The ground-state spin of Cu₁₅ as a pentagonal cupola

All 15 sites are Cu²⁺ (s = 1/2). H = Σ J Sᵢ·Sⱼ over 25 bonds (model values, cm⁻¹):
J = 60 on the path 1–2–…–10, the path 11–12–…–15, 1–10, 1–11, 2–11, 3–12, 4–12, 5–13, 6–13, 7–14, 8–14, 9–15, 10–15, 11–15
Without diagonalizing, which total spin from 1/2 to 15/2 has the least energy E(S)? M is the total Sᶻ.

Bounds are rounded outwards (lower ones down, upper ones up) unless marked “about”. Differences and the percentage come from the printed bounds.

Lieb–Mattis fails on the loop 1–2–11–1, with its 3 antiferromagnetic bonds. A best collinear state turns 2, 4, 6, 8, 10, 11, 13 down and frustrates 2–11, 3–12, 6–13, 7–14, 9–15, 14–15, for an energy −375 + 2×90 = −195 and |M| = 1/2.

S(A) sums the spins on the sites A, and a ⊗ b → c gives the sizes of two spins and of their sum. In a coupled state Sᵢ acts as gᵢS(A) (projection theorem), with g = 1 at first. Joining A to B adds the energy K times the product S(A)·S(B), where K = Σ J gᵢgⱼ over the bonds between them:
  Align S(1,15) to 1: g = 1/2.
  Align S(2,12) to 1: g = 1/2.
  Align S(6,14) to 1: g = 1/2.
  Align S(7,13) to 1: g = 1/2.
  S(6,14) with S(7,13), 1 ⊗ 1 → 0: product (0 − 2 − 2)/2 = −2, K = 4×60×(1/2)×(1/2) = 60, energy −120.
  S(2,12) with S₃, 1 ⊗ 1/2 → 1/2: product (0.75 − 2 − 0.75)/2 = −1, K = 2×60×(1/2) = 60, energy −60; g scales by (2 − 1)/0.75 = 4/3 and −1/3.
  S₄ with S₅, 1/2 ⊗ 1/2 → 0: product (0 − 0.75 − 0.75)/2 = −0.75, K = 60, energy −45.
  S₈ with S₉, 1/2 ⊗ 1/2 → 0: product (0 − 0.75 − 0.75)/2 = −0.75, K = 60, energy −45.
  S(1,15) with S₁₀, 1 ⊗ 1/2 → 1/2: product (0.75 − 2 − 0.75)/2 = −1, K = 2×60×(1/2) = 60, energy −60; g scales by (2 − 1)/0.75 = 4/3 and −1/3.
  S(1,10,15) with S(2,3,12), 1/2 ⊗ 1/2 → 1: product (2 − 0.75 − 0.75)/2 = 0.25, K = 60×(2/3)×(2/3) = 80/3, energy 20/3; g scales by 1/2 and 1/2.
  S(1,2,3,10,12,15) with S₁₁, 1 ⊗ 1/2 → 1/2: product (0.75 − 2 − 0.75)/2 = −1, K = 4×60×(1/3) = 80, energy −80.
So min E ≤ −120 − 2×60 − 2×45 + 20/3 − 80 = −1210/3, with S = 1/2 carried by S(1,2,3,10,11,12,15). A matrix-product state certifies E(1/2) ≤ −435.26. Any sector with a lower bound above that is out.

Split H − 150M into solvable pieces, whose minima add up to a lower bound. M′ is a piece's own M:
  60 S₁·S₁₀ − 60M′ is least at 1/2 ⊗ 1/2 → 0: 60×(−0.75) − 60×0 = −45; likewise S₂·S₃, S₄·S₅, S₆·S₇ and S₈·S₉
  30 S₁₁·S₁₂ − 30M′ is least at 1/2 ⊗ 1/2 → 0: 30×(−0.75) − 30×0 = −22.5; likewise S₁₁·S₁₅, S₁₂·S₁₃, S₁₃·S₁₄ and S₁₄·S₁₅
  15 S₁₁·S(12,15) is least at 1/2 ⊗ 1 → 1/2: 15×(−1) = −15; likewise S₁₂·S(11,13), S₁₃·S(12,14), S₁₄·S(13,15) and S₁₅·S(11,14)
  30 S(1,2,11)² − 90M′ is least at spin 1/2: 30×0.75 − 90×(1/2) = −22.5; likewise S(3,4,12)², S(5,6,13)², S(7,8,14)² and S(9,10,15)²
Bonds in several pieces get their full J: 30 + 2×15 = 60 on 11–12 (and bonds equivalent by symmetry). The pieces' fields total 90 + 60 = 150 on 1…10; 90 + 2×30 = 150 on 11…15. Subtract the squares' s(s+1) terms, 337.5. The sum is −5×45 − 5×22.5 − 5×15 − 5×22.5 − 337.5 = −862.5, so at M = S, E(S) ≥ −862.5 + 150S. That reaches −435.26 at S ≈ 2.85, and excludes S ≥ 7/2.

A moment bound minimizes ⟨H⟩ requiring only ⟨O†O⟩ ≥ 0 for spin polynomials O of a given degree (at degree 3, scalars and vectors on connected sites), and that S² acts as S(S+1) in the moments used. Optimality adds two facts about a sector's lowest state: ⟨[H, Sᵢ·Sⱼ×Sₖ]⟩ = 0, and ⟨[O, [H, O]]⟩ ≥ 0 for O = Σ c Sᵢ·Sⱼ. Certified bounds on E(S) (costs are for S = 1/2), with a dash where one wasn't run:
S | multiplets | degree 1 (14 moments, <0.1 s) ≥ | degree 2 (455, 0.7 s) ≥ | + optimality (455, 1 s) ≥ | + degree 3 (1442, 5 s) ≥ | trial ≤
1/2 | 1430 | −736.51 | −455.75 | −451.59 | −440.81 | −435.26
3/2 | 2002 | −704.41 | −425.27 | −418.42 | −404.78 | −390.32
5/2 | 1638 | −650.90 | −363.06 | – | – | –
The spins not listed are already excluded.

Degree 1 removes none; degree 2 removes S = 3/2 and 5/2. E(1/2) is enclosed to 5.55 cm⁻¹ (1.3% of 435.26). So the ground state has S = 1/2, as the collinear state suggests. The lowest level of another spin lies between −404.78 + 435.26 = 30.48 and −390.32 + 440.81 = 50.49 cm⁻¹ higher. In H − hM, no higher spin crosses before h = 30.48 cm⁻¹, about 33 T at g = 2 (0.9337 cm⁻¹ per tesla).

Uncertified, symmetrized ⟨Sᵢ·Sⱼ⟩ at S = 1/2 in the last relaxation (trial state in brackets), for one bond of each symmetry class: −0.10 (−0.08) on 1–2, −0.60 (−0.60) on 1–10, −0.23 (−0.23) on 1–11, −0.32 (−0.30) on 11–12.